A moment bootstrap for the attractive Hubbard model on a two-dimensional net with triangles, hexagons and three sites per cell at n = 1

Spin-½ electrons move on an infinite two-dimensional lattice with sites A, B and C in each cell. Each cell's bonds, with the far end's cell offset in brackets, are of three types:
  α: A–B
  β: A–C, B–C
  γ: A–B(1,0), B–A(0,1)
Coordination numbers are 4 for A and B, and 2 for C.

  H = −Σ_bonds t T_ij + Σ_sites U d_i,

with T_ij = Σ_σ (c†_iσ c_jσ + h.c.), n_i = n_i↑ + n_i↓ and d_i = n_i↑ n_i↓. Here t = 1 and U = −1. There is n = 1 electron per site, and e is the ground-state energy per site. Which families of operators raise the lower bound on e most?

Bounds on e are rounded outwards (lower ones down, upper ones up). Gaps and percentages come from the rounded bounds.

For any operators O_a, the matrix ⟨O_a† O_b⟩ is positive semidefinite. The expectation values (moments) of a ground state averaged over the symmetries of H obey this. So the least energy of all symmetric moments that do, and that have the given density, is a lower bound, which a sum of squares certifies. Sites are named by position, so B10 is site B of cell (1,0). The equations of motion
  [c↑(A01), H] = −[c↑(B00) + c↑(B01) + c↑(C01) + c↑(B11)] − n↓(A01) c↑(A01),
  [c↑(C00), H] = −[c↑(A00) + c↑(B00)] − n↓(C00) c↑(C00)
suggest which O to try.

Positive density matrices on single bonds, kept throughout, give e ≥ −3.5927. At that optimum the amplitudes g = ⟨c†_i↑ c_j↑⟩ around site A have Σg² = 4 × 0.4986² ≈ 0.994, above Pauli's limit ⟨n↑⟩(1 − ⟨n↑⟩) = 0.500 × 0.500 ≈ 0.250. Operators are taken from windows: those of radius 0 and 1, counted in bonds, around the sites A00 B00 C00 A01 hold 4 and 10 sites. Taking as O every c_i and c†_i in the largest window gives −2.0544. That optimum has Σg² = 0.156² + 0.260² + 2 × 0.259² ≈ 0.226. The site is empty, spin up, spin down or doubly occupied with probabilities 0.461, 0.0365, 0.0365 and 0.466, for which Cauchy–Schwarz allows 0.0365(√0.461 + √0.466)² ≈ 0.068, so no state has these moments. Adding b_iσ = (2n_i,−σ − 1)c_iσ gives −1.8837.

Upper bounds come from trial states. Uncorrelated sites, filled at random so as to minimize just the on-site terms, have energy −0.5. A BCS state (on-site pair amplitudes up to 0.19) gives e ≤ −1.7686. Separate strips holding 14/15 of the bonds, in matrix-product states of bond dimension 50, give e ≤ −1.6721. A gap is the distance from a lower bound to −1.7686, relative to the energy −0.5 + 1.7686 = 1.2686 gained over the uncorrelated sites.

Each round now tries every remaining family and keeps the best. One-site operators fill the window of radius 1, and the others that of radius 0, which has 4 bonds. Here a pair i, j is a bond; a triple i, j, k is any three connected sites; l is two bonds from i; ñ_i = n_i − 1; S is the spin. Adjoints and all spin components are included. The 3-site ρ is the density matrix of the sites A00 B00 C00, A00 C00 B10, A00 B00 A01 and A00 B10 A11. A ground state also has ⟨[H, O]⟩ = 0, which is tried for number-conserving O of low degree whose equation needs no new moments. Each entry is the rise of the rounded lower bound, in percent of the distance 0.1151 from −1.8837 to the upper bound, and 0 stands for anything under 0.05.
family | new moments at first | round 1 | round 2 | round 3 | round 4 | round 5 | round 6
{n_i, n_i², S_i, c†_i c_j} | 142 | 0 | 0 | 0 | 0.3 | 0.4 | 0
{c_i c_i, c_i c_j} | 45 | 0 | 0 | 0 | 0 | 0 | 0
ñ_i c_j | 88 | 2.3 | kept | kept | kept | kept | kept
S_i c_j | 93 | 2.3 | 2.0 | 1.6 | kept | kept | kept
c†_i c_j c_j | 89 | 1.9 | 4.6 | kept | kept | kept | kept
S_i b_j | 93 | 2.3 | 1.6 | 0.5 | 0.2 | 0.3 | 0.1
c†_i c_j c_k | 291 | 0.3 | 1.3 | 0.9 | 1.4 | 1.7 | kept
c†_i c_l | 9 | 0 | 0 | 0 | 0 | 0 | 0
c_i c_l | 6 | 0 | 0 | 0 | 0 | 0 | 0
ñ_i c_l | 73 | 0 | 0.3 | 0.3 | 0.1 | 0.1 | 0.2
S_i c_l | 73 | 0 | 0.1 | 0 | 0.2 | 0.2 | 0.2
S_i S_l | 5 | 0 | 0 | 0 | 0 | 0 | 0
3-site ρ | 237 | 0.2 | 0.3 | 0.3 | 0.5 | 0.7 | 0
⟨[H, O]⟩ = 0 | 0 | 0.7 | 0.9 | 1.0 | 1.7 | kept | kept
Once ñ_i c_j is in, the gain from c†_i c_j c_j grows from 1.9% to 4.6%. Once ñ_i c_j is in, the gain from c†_i c_j c_k grows from 0.3% to 1.3%. Most of what S_i b_j offered in round 2 is also supplied by c†_i c_j c_j.

In the ladder each row adds to those above it. The last columns are some uncertified means at one optimum. Sums and limits use their unrounded values.
added | moments | largest matrix | seconds for this solve alone | lower bound | gap | T_ij on α | T_ij on β | T_ij on γ | S_i·S_j on α | S_i·S_j on β | Σg² | its Cauchy–Schwarz limit
bonds only | 30 | 4 | <0.1 | −3.5927 | 144% | 1.994 | 1.994 | 1.994 | −0.347 | −0.347 | 0.994 | 0.249
c_i | 46 | 10 | <0.1 | −2.0544 | 23% | 0.622 | 1.038 | 1.037 | −0.031 | −0.055 | 0.226 | 0.068
b_i | 87 | 20 | <0.1 | −1.8837 | 9.1% | 0.623 | 1.041 | 0.996 | −0.106 | −0.127 | 0.216 | 0.242
ñ_i c_j | 175 | 28 | <0.1 | −1.8810 | 8.9% | 0.620 | 1.040 | 1.004 | −0.110 | −0.129 | 0.218 | 0.244
c†_i c_j c_j | 272 | 36 | 0.1 | −1.8757 | 8.4% | 0.606 | 1.044 | 1.013 | −0.149 | −0.130 | 0.219 | 0.245
S_i c_j | 381 | 44 | 0.2 | −1.8739 | 8.3% | 0.605 | 1.044 | 1.015 | −0.035 | −0.095 | 0.220 | 0.246
⟨[H, O]⟩ = 0 | 381 | 44 | 0.2 | −1.8719 | 8.1% | 0.550 | 1.073 | 1.015 | −0.031 | −0.099 | 0.220 | 0.247
c†_i c_j c_k | 610 | 62 | 0.5 | −1.8699 | 8.0% | 0.549 | 1.075 | 1.013 | −0.031 | −0.100 | 0.219 | 0.247
ñ_i c_l | 670 | 66 | 0.6 | −1.8697 | 8.0% | 0.549 | 1.075 | 1.012 | −0.031 | −0.100 | 0.219 | 0.247
all the others at once | 1115 | 78 | 2 | −1.8692 | 7.9% | 0.548 | 1.075 | 1.013 | −0.031 | −0.100 | 0.219 | 0.247
A spin with four neighbours has Σ_j S_i·S_j ≥ −1.5. In the row 'c_i', site A holds a spin with probability 0.073, which allows −0.110, yet the sum is −0.196. The later rows respect this to 0.01 at that site.

From the bound −1.8697 after round 6, leaving out c_i costs 0.2286; b_i costs 0.0181; c†_i c_j c_j costs 0.0038; ñ_i c_j costs 0.0038; S_i c_j costs 0.0027; ⟨[H, O]⟩ = 0 costs 0.0023; c†_i c_j c_k costs 0.0021; ñ_i c_l costs 0.0002.

The gap 0.1006 of the best bound splits among the terms of H by the difference of their uncertified means:
term | coefficient per site | mean in the bound | in the best trial state | part of the gap
d_i on A and B | −2/3 | 0.2932 | 0.2545 | 0.026
d_i on C | −1/3 | 0.2968 | 0.2860 | 0.004
T_ij on α bonds | −1/3 | 0.5482 | 0.6465 | −0.033
T_ij on β bonds | −2/3 | 1.0747 | 1.0197 | 0.037
T_ij on γ bonds | −2/3 | 1.0135 | 0.9125 | 0.067

Result: −1.8692 ≤ e ≤ −1.7686, a gap of 7.9%.